Lattice gas on the Shastry–Sutherland lattice, with V₁, V₂, V₄ and V₅

The infinite Shastry–Sutherland lattice has sites (1,−2), (−2,−1), (2,1), (−1,2), repeated with periods (6,0) and (0,6), with metric R² = x² + y². Each site has an occupation n = 0 or 1, and H = Σ V nᵢnⱼ, counting each pair once, with couplings labelled by symmetry class.

class | R² | example | pairs per site
1 | 8 | (4,−1) to (2,1) | 1/2
2 | 10 | (2,1) to (−1,2) | 2
4 | 32 | (1,−2) to (5,2) | 1/2
5 | 34 | (1,−2) to (−4,1) | 2

Bound the least energy per site E₀ at each density θ from 0 to 1/2, for (V₁, V₂, V₄, V₅) = (4, 1, 1, −2), (6, 1, 2, 3), (8, 2, −2, 1), (10, 9, 2, −3), (12, 5, 4, −2), (10, 7, 2, 1) and (6, 3, −2, 1).

With spatial averages θ = ⟨n⟩ and P = ⟨nᵢnⱼ⟩, the energy per site is E = (1/2)V₁P₁ + 2V₂P₂ + (1/2)V₄P₄ + 2V₅P₅. An inequality that holds in every state of a small cluster can be averaged over all the cluster's symmetry images. That makes it a linear constraint on these moments in any configuration, periodic or not. Below, a, b, c, … are the values on a cluster's sites, in order, and brackets give the classes of their pairs. Coexisting domains of two structures attain the chord between their points (θ, E). Kanamori's method proves a chord to be E₀ by writing E minus the chord as a sum of nonnegative terms.

For (4, 1, 1, −2), E = 2P₁ + 2P₂ + (1/2)P₄ − 4P₅. A search of periodic cells suggests these structures, with moments (θ, P₁, P₂, P₄, P₅):
I: the empty lattice; (0, 0, 0, 0, 0); E = 0
II: particles only where y ≡ 4, 11 mod 12 (8-site cell); (1/4, 0, 0, 0, 1/8); E = −1/2
III: particles only where y ≡ 0, 2 mod 5 (20-site cell); (2/5, 1/5, 1/10, 0, 3/10); E = −3/5
IV: particles only where y ≡ 1, 4, 8, 11 mod 12 (8-site cell); (1/2, 1/4, 1/8, 1/4, 3/8); E = −5/8

On the triangle a (4,−1), b (−1,2), c (1,4) [bc in class 1; ab, ac in 5], the integer N = b+c−a has ⟨N⟩ = θ and ⟨N²⟩ = 3θ + 2P₁ − 4P₅, so N(N−1) ≥ 0 gives L₁ = θ + P₁ − 2P₅ ≥ 0.
Chord I–II is exact, as E + 2θ = 2L₁ + 2P₂ + (1/2)P₄ ≥ 0.
On the 4-site cluster a (4,−1), b (2,1), c (−1,2), d (1,4) [ab, cd in 1; bc, bd in 2; ac, ad in 5], N = b+c+d−a has ⟨N⟩ = 2θ and ⟨N²⟩ = 4θ + 4P₂ − 4P₅, so N(N−1) ≥ 0 gives L₂ = θ + 2P₂ − 2P₅ ≥ 0.
On the rhombus a (1,−2), b (4,−1), c (2,1), d (5,2) [bc in 1; ab, ac, bd, cd in 2; ad in 4], N = a+b+c+d has ⟨N⟩ = 4θ and ⟨N²⟩ = 4θ + 2P₁ + 8P₂ + 2P₄, so (N−1)(N−2) ≥ 0 gives L₃ = 1 − 4θ + P₁ + 4P₂ + P₄ ≥ 0.
Chord II–III is exact, as E − (−(2/3)θ − 1/3) = (5/3)L₁ + (1/3)L₂ + (1/3)L₃ + (1/6)P₄ ≥ 0.
On (1,−2), (2,1), (5,2) [ab, bc in 2; ac in 4], (a+b+c−1)(a+b+c−2) ≥ 0 gives L₄ = 1 − 3θ + 2P₂ + P₄ ≥ 0.
Chord III–IV is exact, as E − (−(1/4)θ − 1/2) = (7/4)L₁ + (1/4)L₂ + (1/4)L₃ + (1/4)L₄ ≥ 0.

So at chemical potential μ the ground state has θ = 1/4 for −2 < μ < −2/3 and θ = 2/5 for −2/3 < μ < −1/4. A linear program at fixed θ also bounds E₀, starting from the range that the one-site moment leaves each term alone (Fréchet's inequalities). The table gives its bound at the θ of II, III and IV as larger clusters are admitted, and the worst gap there, relative to the 3/4 by which IV beats a random arrangement with the same θ, which has E = 1/8.

θ | 1/4 | 2/5 | 1/2 | gap
each term alone (Fréchet) | −1 | −8/5 | −2 | 183%
plus L on ≤ 3 sites | −1/2 | −7/10 | −3/4 | 17%
plus L on ≤ 4 sites | −1/2 | −3/5 | −5/8 | 0

For (6, 1, 2, 3), E = 3P₁ + 2P₂ + P₄ + 6P₅. The candidates are:
I: θ = 0, E = 0
V: particles only where x + y ≡ 1 mod 3 (4-site cell); (1/4, 0, 0, 0, 0); E = 0
VI: particles only where y ≡ 1, 2 mod 9 (12-site cell); (1/3, 0, 1/6, 0, 0); E = 1/3
VII: particles only where y ≡ 1, 2, 8, 10 mod 15 (20-site cell); (2/5, 1/5, 1/10, 0, 0); E = 4/5
VIII: particles only where x ≡ 2 mod 3 (4-site cell); (1/2, 0, 1/4, 0, 1/4); E = 2

Chord I–V is exact, as E = 3P₁ + 2P₂ + P₄ + 6P₅ ≥ 0.
On the sites of L₂, N = a+b+c+d has ⟨N⟩ = 4θ and ⟨N²⟩ = 4θ + 4P₁ + 4P₂ + 4P₅, so (N−1)(N−2) ≥ 0 gives L₅ = 1 − 4θ + 2P₁ + 2P₂ + 2P₅ ≥ 0.
Chord V–VI is exact, as E − (4θ − 1) = L₅ + P₁ + P₄ + 4P₅ ≥ 0.
On the sites of L₁, (a+b+c−1)(a+b+c−2) ≥ 0 gives L₆ = 1 − 3θ + P₁ + 2P₅ ≥ 0.
Chord VI–VII is exact, as E − (7θ − 2) = L₅ + L₆ + P₄ + 2P₅ ≥ 0.
Chord VII–VIII is exact, as E − (12θ − 4) = L₄ + 3L₆ ≥ 0.
So θ = 1/4 for 0 < μ < 4, θ = 1/3 for 4 < μ < 7 and θ = 2/5 for 7 < μ < 12. At θ = 2/5 the linear program's bound, with Fréchet's inequalities always kept, drops from 4/5 to 3/5 without L₆. No other single L matters there.

For (8, 2, −2, 1), E = 4P₁ + 4P₂ − P₄ + 2P₅. The candidates are:
I: θ = 0, E = 0
IX: particles only where y ≡ 1 mod 4 (8-site cell); (1/4, 0, 0, 1/4, 0); E = −1/4
X: particles only where y ≡ 1, 5 mod 9 (12-site cell); (1/3, 0, 0, 1/3, 1/6); E = 0
XI: particles only where y ≡ 0, 1 mod 4 (8-site cell); (1/2, 0, 1/4, 1/2, 1/4); E = 1

On (1,−2), (5,2) [in class 4], L₇ = ⟨b(1−a)⟩ = θ − P₄ ≥ 0.
Chord I–IX is exact, as E + θ = L₇ + 4P₁ + 4P₂ + 2P₅ ≥ 0.
Chord IX–X is exact, as E − (3θ − 1) = L₅ + L₇ + 2P₁ + 2P₂ ≥ 0.
On (2,1), (−1,2), (1,4) [bc in 1; ab, ac in 2], (a+b+c−1)(a+b+c−2) ≥ 0 gives L₈ = 1 − 3θ + P₁ + 2P₂ ≥ 0.
Chord X–XI is exact, as E − (6θ − 2) = L₅ + L₇ + L₈ + P₁ ≥ 0.
So θ = 1/4 for −1 < μ < 3 and θ = 1/3 for 3 < μ < 6. At θ = 1/2 the linear program's bound drops from 1 to 9/10 without L₈. No other single L matters there.

For (10, 9, 2, −3), E = 5P₁ + 18P₂ + P₄ − 6P₅. The candidates are:
I: θ = 0, E = 0
II: θ = 1/4, E = −3/4
X: θ = 1/3, E = −2/3
IV: θ = 1/2, E = 3/2

Chord I–II is exact, as E + 3θ = 3L₁ + 2P₁ + 18P₂ + P₄ ≥ 0.
Chord II–X is exact, as E − (θ − 1) = 3L₁ + L₃ + P₁ + 14P₂ ≥ 0.
Chord X–IV is exact, as E − (13θ − 5) = 3L₂ + L₃ + 4L₈ ≥ 0.
So θ = 1/4 for −3 < μ < 1 and θ = 1/3 for 1 < μ < 13. At θ = 1/2 the linear program's bound drops from 3/2 to 0 without L₂ and 5/6 without L₈. No other single L matters there.

For (12, 5, 4, −2), E = 6P₁ + 10P₂ + 2P₄ − 4P₅. The candidates are:
I: θ = 0, E = 0
II: θ = 1/4, E = −1/2
X: θ = 1/3, E = 0
VIII: θ = 1/2, E = 3/2

Chord I–II is exact, as E + 2θ = 2L₁ + 4P₁ + 10P₂ + 2P₄ ≥ 0.
Chord II–X is exact, as E − (6θ − 2) = 2L₁ + 2L₃ + 2P₁ + 2P₂ ≥ 0.
Chord X–VIII is exact, as E − (9θ − 3) = 2L₁ + 2L₃ + L₈ + P₁ ≥ 0.
So θ = 1/4 for −2 < μ < 6 and θ = 1/3 for 6 < μ < 9. At θ = 1/2 the linear program's bound drops from 3/2 to 1/2 without L₁ and 7/5 without L₈. No other single L matters there.

For (10, 7, 2, 1), E = 5P₁ + 14P₂ + P₄ + 2P₅. The candidates are:
I: θ = 0, E = 0
V: θ = 1/4, E = 0
X: θ = 1/3, E = 2/3
XII: particles only where x ≡ 1 mod 2 (4-site cell); (1/2, 1/2, 0, 1/2, 0); E = 3

Chord I–V is exact, as E = 5P₁ + 14P₂ + P₄ + 2P₅ ≥ 0.
Chord V–X is exact, as E − (8θ − 2) = L₃ + L₅ + 2P₁ + 8P₂ ≥ 0.
Chord X–XII is exact, as E − (14θ − 4) = L₃ + L₅ + 2L₈ + 4P₂ ≥ 0.
So θ = 1/4 for 0 < μ < 8 and θ = 1/3 for 8 < μ < 14.

For (6, 3, −2, 1), E = 3P₁ + 6P₂ − P₄ + 2P₅. The candidates are:
I: θ = 0, E = 0
IX: θ = 1/4, E = −1/4
X: θ = 1/3, E = 0
XII: θ = 1/2, E = 1

Chord I–IX is exact, as E + θ = L₇ + 3P₁ + 6P₂ + 2P₅ ≥ 0.
Chord IX–X is exact, as E − (3θ − 1) = L₅ + L₇ + P₁ + 4P₂ ≥ 0.
Chord X–XII is exact, as E − (6θ − 2) = L₅ + L₇ + L₈ + 2P₂ ≥ 0.
So θ = 1/4 for −1 < μ < 3 and θ = 1/3 for 3 < μ < 6.

The searches whose results were kept took 0.01 s, with candidate clusters and inequalities already listed.